Ground-state bootstrap of a chain of double wells

On the whole of ℝ³, with ħ = 1, H = 0.125p_x² + 0.5p_y² + 0.5p_z² + V and
  V = −0.5(x² + y² + z²) + (x⁴ + y⁴ + z⁴) − 0.5(xy + yz) − 0.25x.
Bound the ground energy E₀ on both sides.

Bounds, including derived ones, are rounded outwards (lower ones down, upper ones up). Widths, growth factors and percentages come from the printed numbers, and keep two significant digits.

Expanded, V = x⁴ + y⁴ + z⁴ − 0.5x² − 0.5xy − 0.5y² − 0.5yz − 0.5z² − 0.25x. The partial derivatives of V are
  V_x = 4x³ − x − 0.5y − 0.25
  V_y = 4y³ − 0.5x − y − 0.5z
  V_z = 4z³ − 0.5y − z
Stationarity, ⟨[H, O]⟩ = 0, gives
  O = xp_x: ⟨p_x²⟩ = 16⟨x⁴⟩ − 4⟨x²⟩ − 2⟨xy⟩ − ⟨x⟩
  O = yp_y: ⟨p_y²⟩ = 4⟨y⁴⟩ − 0.5⟨xy⟩ − ⟨y²⟩ − 0.5⟨yz⟩
  O = zp_z: ⟨p_z²⟩ = 4⟨z⁴⟩ − 0.5⟨yz⟩ − ⟨z²⟩
  O = p_x: 4⟨x³⟩ − ⟨x⟩ − 0.5⟨y⟩ − 0.25 = 0
  O = p_y: 4⟨y³⟩ − 0.5⟨x⟩ − ⟨y⟩ − 0.5⟨z⟩ = 0
So E₀ = ⟨ε⟩, with ε = 3x⁴ + 3y⁴ + 3z⁴ − x² − xy − y² − yz − z² − 0.375x.

Every state has ⟨O†O⟩ ≥ 0, and the ground state also has ⟨O†[H, O]⟩ ≥ 0, as O cannot lower its energy. For O = ∂_x + W, with a polynomial W, these are ⟨P⟩ ≥ 0 and ⟨N⟩ ≥ 0, where
  P = 4xV_x + W² − W_x, N = ½V_xx − 2WV_x + 0.125W_x² + 0.5W_y² + 0.5W_z², and likewise in the other variables, with their own ⟨p²⟩ from above as the first term of P.

From below:
  O = ∂_x − 0.4 + 1.3x − 0.4y − 0.1z + 0.9x²: P₁ = 16.81x⁴ + 2.34x³ − 0.72x²y − 0.18x²z − 3.03x² − 3.04xy − 0.26xz + 0.16y² + 0.08yz + 0.01z² − 3.84x + 0.32y + 0.08z − 1.14
  O = ∂_y − 0.4x + 1.1y − 0.2z + 0.1x²: P₂ = 0.01x⁴ + 4y⁴ − 0.08x³ + 0.22x²y − 0.04x²z + 0.16x² − 1.38xy + 0.16xz + 0.21y² − 0.94yz + 0.04z² − 1.1
  O = ∂_z − 0.1x − 0.2y + z: P₃ = 4z⁴ + 0.01x² + 0.04xy − 0.2xz + 0.04y² − 0.9yz − 1
  ε − 0.125P₁ − 0.5P₂ − 0.5P₃ = 0.89375x⁴ + y⁴ + z⁴ − 0.2525x³ − 0.02x²y + 0.0425x²z − 0.70625x² + 0.05xy + 0.0525xz − 1.145y² − 0.09yz − 1.02125z² + 0.105x − 0.04y − 0.01z + 1.1925
This equals 0.3 + vᵀGv, where the positive pivots of G's Gaussian elimination show that it is a sum of squares:
  v = (z², y², x², z, y, x, 1), G = [1, 0, 0, 0, 0, 0, −0.54; 0, 1, 0, 0, 0, 0, −0.62; 0, 0, 0.89375, 0.02125, −0.01, −0.12625, −0.39; 0, 0, 0.02125, 0.05875, −0.045, 0.02625, −0.005; 0, 0, −0.01, −0.045, 0.095, 0.025, −0.02; 0, 0, −0.12625, 0.02625, 0.025, 0.07375, 0.0525; −0.54, −0.62, −0.39, −0.005, −0.02, 0.0525, 0.8925], pivots ≈ 1.0, 1.0, 0.89, 0.058, 0.060, 0.0061, 0.018
Hence E₀ ≥ 0.3.

From above:
  O = ∂_x + 4x − 0.2y: N₄ = −32x⁴ + 1.6x³y + 14x² + 3.6xy − 0.2y² + 2x − 0.1y + 1.52
  O = ∂_y − 0.2x + 2.8y − 0.1z: N₅ = 1.6xy³ − 22.4y⁴ + 0.8y³z − 0.2x² + 2.4xy − 0.3xz + 11.6y² + 2.6yz − 0.1z² + 3.43
  O = ∂_z − 0.1y + 2.8z: N₆ = 0.8yz³ − 22.4z⁴ − 0.1y² + 2.6yz + 11.6z² + 3.425
  −ε − 0.11N₄ − 0.16N₅ − 0.16N₆ − 0.07V_x − 0.03V_y = 0.52x⁴ − 0.176x³y − 0.256xy³ + 0.584y⁴ − 0.128y³z − 0.128yz³ + 0.584z⁴ − 0.28x³ − 0.12y³ − 0.508x² + 0.22xy + 0.048xz − 0.818y² + 0.168yz − 0.84z² + 0.24x + 0.076y + 0.015z − 1.2465
This is −2.17 plus a sum of squares, whose exact Gram matrix has size 9.
Hence E₀ ≤ 2.17.

Give weight 1 to x, y and z and weight 2 to each momentum. Both conditions, for all O up to a total weight, and stationarity, for products of two such O, form a semidefinite program in the moments. Its least and greatest ⟨H⟩ bound E₀, and its duals are checked exactly. The width between the bounds is relative to the zero-point energy, E₀ − min V ≈ 1.84.

constraints | free moments | lower | upper | width | seconds
⟨V⟩ with position moments only | 34 | −0.6919 | none | — | 0.03
weight 2, without ⟨O†[H, O]⟩ ≥ 0 | 28 | 0.45 | none | — | 0.04
weight 2 (13 operators) | 46 | 0.45 | 2.00 | 0.84 | 0.09
weight 3 (32 operators) | 134 | 1.136 | 1.27 | 0.073 | 1
weight 4 (71 operators) | 263 | 1.148910 | 1.1525 | 0.0020 | 24

Trial states give E₀ ≤ 1.167 (Hartree product) and E₀ ≤ 1.148986 (24 oscillator states a variable). The bootstrap's upper bound passes the first at weight 4.

With constraints left out at weight 3, each bound's distance from the opposite end of the best interval, [1.148910, 1.148986], grows by the factor in brackets:

restriction | lower | upper
no O above weight 2 mixes three variables | 1.136 (×1.0) | 1.27 (×1.0)
⟨O†O⟩ only without momenta | −0.25 (×110) | 1.98 (×6.9)
⟨O†[H, O]⟩ ≥ 0 only to weight 2, stationarity kept | 0.45 (×54) | 2.00 (×7.0)
no O of weight 3 acts on y | 0.85 (×23) | 1.55 (×3.3)
no O of weight 3 acts on z | 0.86 (×22) | 1.57 (×3.5)

The same constraints bound other means. The further columns are uncertified.

mean of | certified at weight 3 | a loose optimum at weight 2, without ⟨O†[H, O]⟩ ≥ 0 | Hartree product state
x | [0.16, 0.28] | 0.067 | 0.22
y | [0.0002, 0.11] | 0.0060 | 0.049
z | [−0.031, 0.056] | 0.00056 | 0.011
x² | [0.241, 0.293] | 0.40 | 0.26
y² | [0.312, 0.358] | 0.55 | 0.33
z² | [0.308, 0.348] | 0.53 | 0.33
xy | [0.020, 0.081] | 0.15 | 0.011
yz | [0.013, 0.066] | 0.14 | 0.00052
xz | [−0.017, 0.041] | 0.060 | 0.0023

The variance of x is at least 0.162, so the dipole sum rule makes its polarizability at least 16 × 0.162² ≥ 0.419. A Gaussian with variances 0.19, 0.31 and 0.31, centred at (0.19, 0.04, 0.01), gives E₀ ≤ 1.2261, above the best upper bound by 4.2% of the zero-point energy. The harmonic approximation min V + ½Σω, with min V ≈ −0.692 and ω ≈ 1.07, 1.87, 2.24, gives 1.898, which is provably too high.